The size of the ground state of the cubic soft-core Coulomb potential, from energies alone

In the continuum in three dimensions, H = −½∇² + V(r) in atomic units, with V(r) = −1/(r³ + 125)^(1/3). Without its wavefunction, bound the ground state's kinetic energy ⟨T⟩, ⟨r²⟩, ⟨1/r⟩, the probability P of r < 6, and the polarizability α, defined by the second-order shift −½αF² under a potential Fz. Each gap is relative to the middle of its interval.

Bounds are rounded outwards (lower ones down, upper ones up), and the least transition energy Δ is rounded down. Gaps and other percentages come from the printed numbers.

Validated node counts give −0.12086731 < E < −0.1208673 for the ground state, and put the lowest p level above −0.07815481. So every dipole transition costs at least Δ = 0.0427124. The Thomas–Reiche–Kuhn sum Σ(Eₙ − E)|⟨n|z|0⟩|² = 0.5 then gives ⟨r²⟩ ≤ 1.5/Δ ≤ 35.119 and ⟨T⟩ ≥ 3Δ/4 ≥ 0.032034 (Bertlmann–Martin).

For any f, the ground-state energy E(δ) of H + δf is concave in δ, with slope ⟨f⟩ at 0. So ⟨f⟩ lies between (E(δ) − E)/δ and (E − E(−δ))/δ, which need only lower bounds on E(±δ) and the upper bound on E. A numerical wavefunction was used to choose the size of δ, but any δ gives valid bounds.

For f = T, which changes the mass:
δ | E(δ) above | lower | E(−δ) above | upper | gap
0.1 | −0.117644 | 0.0322 | −0.124350 | 0.0349 | 8.0%
0.02 | −0.12020308 | 0.03321 | −0.12154184 | 0.03373 | 1.6%
0.004 | −0.12073365 | 0.03341 | −0.12100139 | 0.03353 | 0.36%

For f = r², H − δf is unbounded below, which gives no upper bound:
δ | E(δ) above | lower
0.0001 | −0.117567 | 33.0
0.00002 | −0.12018531 | 34.09
0.000004 | −0.12072993 | 34.342

For f = 1/r:
δ | E(δ) above | lower | E(−δ) above | upper | gap
0.02 | −0.1160318 | 0.2417 | −0.1258572 | 0.2495 | 3.2%
0.004 | −0.11988805 | 0.2448 | −0.12185275 | 0.2464 | 0.65%
0.0008 | −0.12067097 | 0.24541 | −0.12106391 | 0.24577 | 0.15%

For P, f is 1 inside r = 6 and 0 outside:
δ | E(δ) above | lower | E(−δ) above | upper | gap
0.005 | −0.1176600 | 0.641 | −0.1241808 | 0.663 | 3.4%
0.001 | −0.12021714 | 0.6501 | −0.12152174 | 0.6545 | 0.67%
0.0002 | −0.12073694 | 0.6518 | −0.12099786 | 0.6528 | 0.15%

From ⟨T⟩ ≤ 0.03353, Heisenberg's inequality gives ⟨r²⟩ ≥ 1.125/⟨T⟩ ≥ 33.552, and its Coulomb version gives ⟨1/r⟩ ≤ √(⟨T⟩/0.5) ≤ 0.25896. The first is exact for a Gaussian and the second for an exponential. At the uncertified true values, ⟨T⟩ ≈ 0.033466, ⟨r²⟩ ≈ 34.411 and ⟨1/r⟩ ≈ 0.24559, these two inequalities miss by 2.3% and 5.3%, while the sum rule misses ⟨r²⟩ by 2.1% and ⟨T⟩ by 4.3%.

Altogether 34.342 ≤ ⟨r²⟩ ≤ 35.119. Since α = 2Σ|⟨n|z|0⟩|²/(Eₙ − E), Cauchy–Schwarz with the sum rule gives α ≥ ⟨r²⟩²/2.25 ≥ 524 (Kirkwood), and replacing each denominator by Δ gives α ≤ 2⟨r²⟩/(3Δ) ≤ 549.

The same steps for other parameters, each with its own small δ:
- V = −1/(r³ + 1)^(1/3) has Δ = 0.1895 and 0.1421 ≤ ⟨T⟩ ≤ 0.1794, so 6.270 ≤ ⟨r²⟩ ≤ 7.916, which miss the uncertified 7.0046 by 10% and 13%. Concavity gives ⟨r²⟩ ≥ 6.983, so 21.6 ≤ α ≤ 27.9.
- V = −1/(r³ + 8)^(1/3) has Δ = 0.11128 and 0.08346 ≤ ⟨T⟩ ≤ 0.09478, so 11.86 ≤ ⟨r²⟩ ≤ 13.48, which miss the uncertified 12.644 by 6.2% and 6.6%. Concavity gives ⟨r²⟩ ≥ 12.59, so 70.4 ≤ α ≤ 80.8.
- V = −1/(r³ + 8000)^(1/3) has Δ = 0.0069722 and 0.005229 ≤ ⟨T⟩ ≤ 0.00526, so 213.8 ≤ ⟨r²⟩ ≤ 215.2, which miss the uncertified 214.76 by 0.45% and 0.20%. Concavity gives ⟨r²⟩ ≥ 214.5, so 20449 ≤ α ≤ 20577.